Proving the ground-state spin of an eight-site piece of the square lattice as the repulsion varies

The sites, with one orbital each, lie on a square grid:

     1
 2   3   4
     5   6   7
         8

The eight nearest-neighbour bonds are 2–3–4, 5–6–7, 1–3, 3–5, 4–6 and 6–8. The Hamiltonian is H = −t Σ hᵢⱼ + U Σ nᵢ↑nᵢ↓ + V Σ (nᵢ − 1)(nⱼ − 1), where hᵢⱼ = Σσ (c†ᵢσ cⱼσ + h.c.) hops along a bond. Here t = 1 and V = 3 on the bonds, so energies are in units of t.

E(S) is the finite model's lowest energy with eight electrons and total spin S. Which spin is lowest at each point of 3 ≤ U ≤ 8?

Lower bounds are rounded down, intervals where the spin is proved are rounded inwards, and those that contain a crossing outwards. Percentages come from the printed intervals.

The one-electron levels are ±2.449, ±1.414 and 0 (four times), so eight free electrons leave an open shell, with four in the four orbitals at 0. Values on a grid prove nothing in between, but each E is a minimum of functions linear in U, and so is concave. It therefore lies above the chord through any two lower bounds, between their points, and below the straight line ⟨H(U)⟩ of any one trial state, whose slope is that state's number of doubly occupied sites. The lower bounds below come from verified Cholesky factorizations (the numbers of multiplets are 1764 for S = 0 and 720 for S = 2; 25 s in all), and the lines from the lowest state at each point, rounded upwards.

U | E(0) ≥ | line above E(0) | E(2) ≥ | line above E(2) | other spins ≥
3 | −8.0460 | −13.5354 + 1.8299U | −7.9512 | −13.3441 + 1.7977U | −8.0102
3.5 | −7.1552 | −13.0548 + 1.6857U | −7.0613 | −13.2208 + 1.7599U | −7.1274
4 | −6.3374 | −12.6465 + 1.5774U | −6.1936 | −13.0263 + 1.7082U | −6.2983
4.4 | −5.7308 | −12.1047 + 1.4487U | −5.7242 | −10.2062 + 1.0187U | −5.6810
4.42 | −5.7019 | −12.0716 + 1.4412U | −5.7039 | −10.1874 + 1.0144U | −5.6515
5 | −4.9361 | −10.8948 + 1.1918U | −5.1510 | −9.6168 + 0.8932U | −4.9671
6 | −3.9531 | −8.7658 + 0.8022U | −4.3540 | −8.5918 + 0.7064U | −4.1751
8 | −2.7967 | −5.848 + 0.3815U | −3.2308 | −6.7509 + 0.4401U | −3.0763

The lines above E(2) from U = 6 and 8 meet at U ≈ 6.9129, at a height of −3.7085. The nearest rival chord, under the other spins, is at −3.6736 there and clears both ends too, so S = 2 on that whole interval. Between U = 4 and 4.4, the chord under E(2) minus the line −12.6465 + 1.5774U above E(0) goes from 0.1433 to −0.01826, which gives S = 0 from 4 up to 4.354. Between U = 4.42 and 4.4, the chord under E(0) minus the line −10.1874 + 1.0144U above E(2) goes from 0.001852 to −0.00676, which gives S = 2 from 4.42 down to 4.4157. The points were chosen one at a time, each near the middle of a long stretch that was still open. Using every interval's chords and the lines from its two ends, they decide this much:

point added | proved | share of the range left open
3 and 8 | S = 0 on (3, 3.04); S = 2 on (7.72, 8) | 94%
6 | S = 0 on (3, 3.06); S = 2 on (5.69, 8) | 53%
4 | S = 0 on (3, 3.3) and (3.72, 4.07); S = 2 on (5.5, 8) | 37%
5 | S = 0 on (3, 3.3) and (3.72, 4.15); S = 2 on (4.59, 8) | 17%
4.4 | S = 0 on (3, 3.3) and (3.72, 4.41); S = 2 on (4.43, 8) | 8.8%
3.5 | S = 0 on (3, 4.412); S = 2 on (4.423, 8) | 0.22%
4.42 | S = 0 on (3, 4.4143); S = 2 on (4.4157, 8) | 0.028%

The singlet and the quintet cross somewhere in 4.4143 ≤ U ≤ 4.4157. At U = 4.42 their lines' slopes are 1.4412 and 1.0144, so raising U favours the quintet.